Pairing of 38 active spin-½ fermions in an evenly spaced ladder of 10-fold levels: quasi-spin bounds

The model keeps six levels at ε = 0, 1, 2, 3, 4, 5 (in model units), with room for Ω = 5, 5, 5, 5, 5, 5 time-reversed pairs. All 38 spin-½ fermions are paired (seniority 0). With p_j pairs in level j, and S₊ = Σ S_j₊ creating a pair in any state,
H = 2 p₂ + 4 p₃ + 6 p₄ + 8 p₅ + 10 p₆ − G S₊S₋, G = 0.25.
Bound the lowest energy E in this sector.

Bounds are rounded outwards (lower ones down, upper ones up), and the terms that go into them to the safe side. Gaps come from the printed numbers, unless stated otherwise.

The levels are quasi-spins 5/2, 5/2, 5/2, 5/2, 5/2, 5/2, with S_j₊S_j₋ = p_j(Ω_j − p_j + 1). The Fermi sea p = (5, 5, 5, 4, 0, 0) gives E ≤ 54 − 0.25·(5·1 + 5·1 + 5·1 + 4·2) = 48.25. The total quasi-spin is ≤ 15, so its Casimir gives S₊S₋ ≤ 19·12 = 228 and E ≥ 54 − 0.25·228 = −3. The state φ that attains 228 fills each level to 19/30, and has energy (19/30)·150 − 57 ≤ 38.00.

Schur complement. The state φ draws 19 of 30 places without replacement, so its energy variance is (19·11/29)·[1100/30 − (150/30)²] ≤ 84.081. Orthogonal to φ the quasi-spin is ≤ 14, so S₊S₋ ≤ 18·11 and H ≥ 54 − 0.25·198 = 4.5. The lower root of (38 − E)(4.5 − E) = 84.081 gives E ≥ 2.15.

Cauchy–Schwarz. Here the hole ordering S₊S₋ = S₋S₊ + 8 does better. With weights w = 0.14, 0.14, 0.15, 0.18, 0.2, 0.19 of sum 1, S₋S₊ ≤ Σ S_j₋S_j₊/w_j, so H ≥ Σ f_j(p_j) − 2 with convex f_j:
f₁ = −(0.25/0.14)(p + 1)(5 − p), increments −5.36, −1.79, 1.79, 5.36, 8.93
f₂ = 2 p − (0.25/0.14)(p + 1)(5 − p), increments −3.36, 0.21, 3.79, 7.36, 10.93
f₃ = 4 p − (0.25/0.15)(p + 1)(5 − p), increments −1.00, 2.33, 5.67, 9.00, 12.33
f₄ = 6 p − (0.25/0.18)(p + 1)(5 − p), increments 1.83, 4.61, 7.39, 10.17, 12.94
f₅ = 8 p − (0.25/0.2)(p + 1)(5 − p), increments 4.25, 6.75, 9.25, 11.75, 14.25
f₆ = 10 p − (0.25/0.19)(p + 1)(5 − p), increments 6.05, 8.68, 11.32, 13.95, 16.58
The 19 smallest increments end at 8.93 (next: 9.00) and give p = (5, 4, 3, 3, 2, 2), so E ≥ 0 − 0.929 − 1.334 + 6.888 + 4.75 + 8.157 − 2 ≥ 15.53.

Two-level pieces. Write H as a sum of five pieces, each with one step of the spectrum and a share of G, so that E is at least the sum of their minima. With q pairs above level k, a piece is tridiagonal in q, for two quasi-spins that Perron–Frobenius makes maximal.
k | piece | quasi-spins | q | lowest ≥
1 | 2 q − 0.01 S₊S₋ | 5/2, 25/2 | 14 to 19 | 26.228
2 | 2 q − 0.05 S₊S₋ | 5, 10 | 9 to 19 | 10.514
3 | 2 q − 0.07 S₊S₋ | 15/2, 15/2 | 4 to 15 | −0.320
4 | 2 q − 0.0725 S₊S₋ | 10, 5 | 0 to 10 | −6.998
5 | 2 q − 0.0475 S₊S₋ | 25/2, 5/2 | 0 to 5 | −7.361
Piece 1 has diagonal (26.27, 28.27, 30.31, 32.39, 34.51, 36.67) and off-diagonal −0.01·(√825, √1280, √1377, √1152, √665). Shifted by −26.228, its pivots are 0.0420, 0.0777, 2.43, 6.11, 8.26, 10 > 0.
Piece 5 has diagonal (−6.3175, −5.0775, −3.6475, −2.0275, −0.2175, 1.7825) and off-diagonal −0.0475·(√665, √1152, √1377, √1280, √825). Shifted by 7.361, its pivots are 1.04, 0.846, 0.640, 0.478, 1.10, 7.5 > 0.
Summing all five, E ≥ 22.06.

Barta. No off-diagonal element of H is positive, so E is at least the least local energy Hψ/ψ of any ψ > 0. With the amplitude Π x_j^p_j on each placement of the 19 pairs, Hψ/ψ = Σ 2ε_j p_j − G[19 + (Σ p_j/x_j)(Σ (Ω_j − p_j) x_j)]. For x = 1, 0.848, 0.712, 0.565, 0.393, 0.312, the five lowest of the 2,856 fillings p and the highest are
(5, 5, 5, 0, 4, 0): 62 − 0.25·(19 + 28.097·4.778) ≥ 23.68
(5, 5, 5, 4, 0, 0): 54 − 0.25·(19 + 24.999·4.09) ≥ 23.68
(5, 4, 0, 0, 5, 5): 98 − 0.25·(19 + 38.466·7.233) ≥ 23.69
(0, 4, 0, 5, 5, 5): 128 − 0.25·(19 + 42.315·9.408) ≥ 23.72
(0, 0, 4, 5, 5, 5): 136 − 0.25·(19 + 43.216·9.952) ≥ 23.72
(0, 5, 5, 5, 0, 4): 100 − 0.25·(19 + 34.589·7.277) ≥ 32.32
So E ≥ 23.68.

The projected BCS state (S₁₊ + 0.81 S₂₊ + 0.63 S₃₊ + 0.47 S₄₊ + 0.35 S₅₊ + 0.26 S₆₊)¹⁹|0⟩/19! has a squared norm of about 0.0327, the t¹⁹ coefficient of (1 + t)⁵ (1 + 0.6561 t)⁵ (1 + 0.3969 t)⁵ (1 + 0.2209 t)⁵ (1 + 0.1225 t)⁵ (1 + 0.0676 t)⁵. It has ⟨p⟩ ≈ 4.39, 4.12, 3.68, 3.02, 2.25, 1.53 and, from unrounded values, Σ 2ε_j⟨p_j⟩ ≤ 74.4355 and ⟨S₊S₋⟩ ≥ 188.7136, so E ≤ 74.4355 − 0.25·188.7136 ≤ 27.258. Barta's least and greatest local energies Hψ/ψ for a converged ψ > 0 (2,856 components, 0.1 s) give 27.243 ≤ E ≤ 27.244, with ⟨p⟩ ≈ 4.39, 4.12, 3.69, 3.03, 2.24, 1.53. That upper bound is a gain of 21.006 on the sea, of which this projected state misses 0.067%.

The column G = 0.25 gives the gap from each lower bound above to 27.244, as a share of that gain. The other two use their own gains, and retuned, unrounded bounds.
method | G = 0.0625 | G = 0.25 | G = 1 | time
Casimir | 2426% | 144% | 23% | <1 ms
Schur | 2459% | 119% | 8.0% | <1 ms
Cauchy–Schwarz | 409% | 56% | 30% | 50 ms
two-level pieces | 386% | 25% | 1.1% | 80 ms
Barta | 301% | 17% | 0.73% | 80 ms